Sturm sequences for a biaxial spin 6 in a field

A spin 6 has H = D(Sᶻ)² + bSᶻ + g[(S⁺)² + (S⁻)²]/2, in the sector of even Sᶻ. Enclose the two lowest levels E₀ and E₁ for
  (a) D = −1, b = −6, g = 1
  (b) D = −1, b = 1, g = 1
  (c) D = 3, b = 1, g = 2
  (d) D = −2, b = 4, g = 1

Bounds are rounded outwards (lower ones down, upper ones up), and square roots are rounded up. Percentages come from the rounded numbers as printed, and are rounded up.

(a) In the states with Sᶻ = 2k − 6, for k = 0 to 6, H is tridiagonal, and the squared element from k to k + 1 is cₖ = g²(k + 1)(2k + 1)(6 − k)(11 − 2k). The diagonal is d = (0, 8, 8, 0, −16, −40, −72), and c = (66, 270, 420, 420, 270, 66). With √c ≤ (8.2, 16.5, 20.5, 20.5, 16.5, 8.2), Gershgorin gives E₀ ≥ −80.2. Gaussian elimination writes H − E as a sum of squares, weighted by the pivots q₀ = d₀ − E and qₖ₊₁ = dₖ₊₁ − E − cₖ/qₖ. By Sylvester's law of inertia, as many are negative as there are levels below E. They are exact fractions, shown rounded:
E | pivots (rounded) | levels below E
−75 | 75.00, 82.12, 79.71, 69.73, 52.98, 29.90, 0.79 | 0
−74 | 74.00, 81.11, 78.67, 68.66, 51.88, 28.80, −0.29 | 1
−50 | 50.00, 56.68, 53.24, 42.11, 24.03, −1.24, 31.32 | 1
−49 | 49.00, 55.65, 52.15, 40.95, 22.74, −2.87, −0.02 | 2
So −75 < E₀ < −74 and −50 < E₁ < −49. E₁ − E₀ is 25 to within 4.0%.

(b) The diagonal is d = (−42, −20, −6, 0, −2, −12, −30), and c = (66, 270, 420, 420, 270, 66). With √c ≤ (8.2, 16.5, 20.5, 20.5, 16.5, 8.2), Gershgorin gives E₀ ≥ −50.2.
E | pivots (rounded) | levels below E
−46.1 | 4.10, 10.00, 13.11, 14.06, 14.22, 15.11, 11.73 | 0
−46 | 4.00, 9.50, 11.58, 9.73, 0.82, −294.30, 16.22 | 1
−38 | −4.00, 34.50, 24.17, 20.63, 15.64, 8.73, 0.44 | 1
−37.9 | −4.10, 34.00, 23.96, 20.37, 15.28, 8.23, −0.12 | 2
So −46.1 < E₀ < −46 and −38 < E₁ < −37.9. E₁ − E₀ is 8.1 to within 1.3%.

(c) The diagonal is d = (102, 44, 10, 0, 14, 52, 114), and c = (264, 1080, 1680, 1680, 1080, 264). With √c ≤ (16.3, 32.9, 41, 41, 32.9, 16.3), Gershgorin gives E₀ ≥ −82.
E | pivots (rounded) | levels below E
−58 | 160.00, 100.35, 57.24, 28.65, 13.36, 29.15, 162.94 | 0
−57 | 159.00, 99.34, 56.13, 27.07, 8.94, −11.87, 193.24 | 1
−9 | 111.00, 50.62, −2.33, 728.56, 20.69, 8.81, 93.04 | 1
−8 | 110.00, 49.60, −3.77, 453.13, 18.29, 0.96, −153.22 | 2
So −58 < E₀ < −57 and −9 < E₁ < −8. E₁ − E₀ is 49 to within 2.1%.

(d) The diagonal is d = (−96, −48, −16, 0, 0, −16, −48), and c = (66, 270, 420, 420, 270, 66). With √c ≤ (8.2, 16.5, 20.5, 20.5, 16.5, 8.2), Gershgorin gives E₀ ≥ −104.2.
E | pivots (rounded) | levels below E
−98 | 2.00, 17.00, 66.12, 91.65, 93.42, 79.11, 49.17 | 0
−97 | 1.00, −17.00, 96.88, 92.66, 92.47, 78.08, 48.15 | 1
−56 | −40.00, 9.65, 12.02, 21.06, 36.06, 32.51, 5.97 | 1
−55 | −41.00, 8.61, 7.64, 0.03, −15048.20, 39.02, 5.31 | 2
So −98 < E₀ < −97 and −56 < E₁ < −55. E₁ − E₀ is 42 to within 2.4%.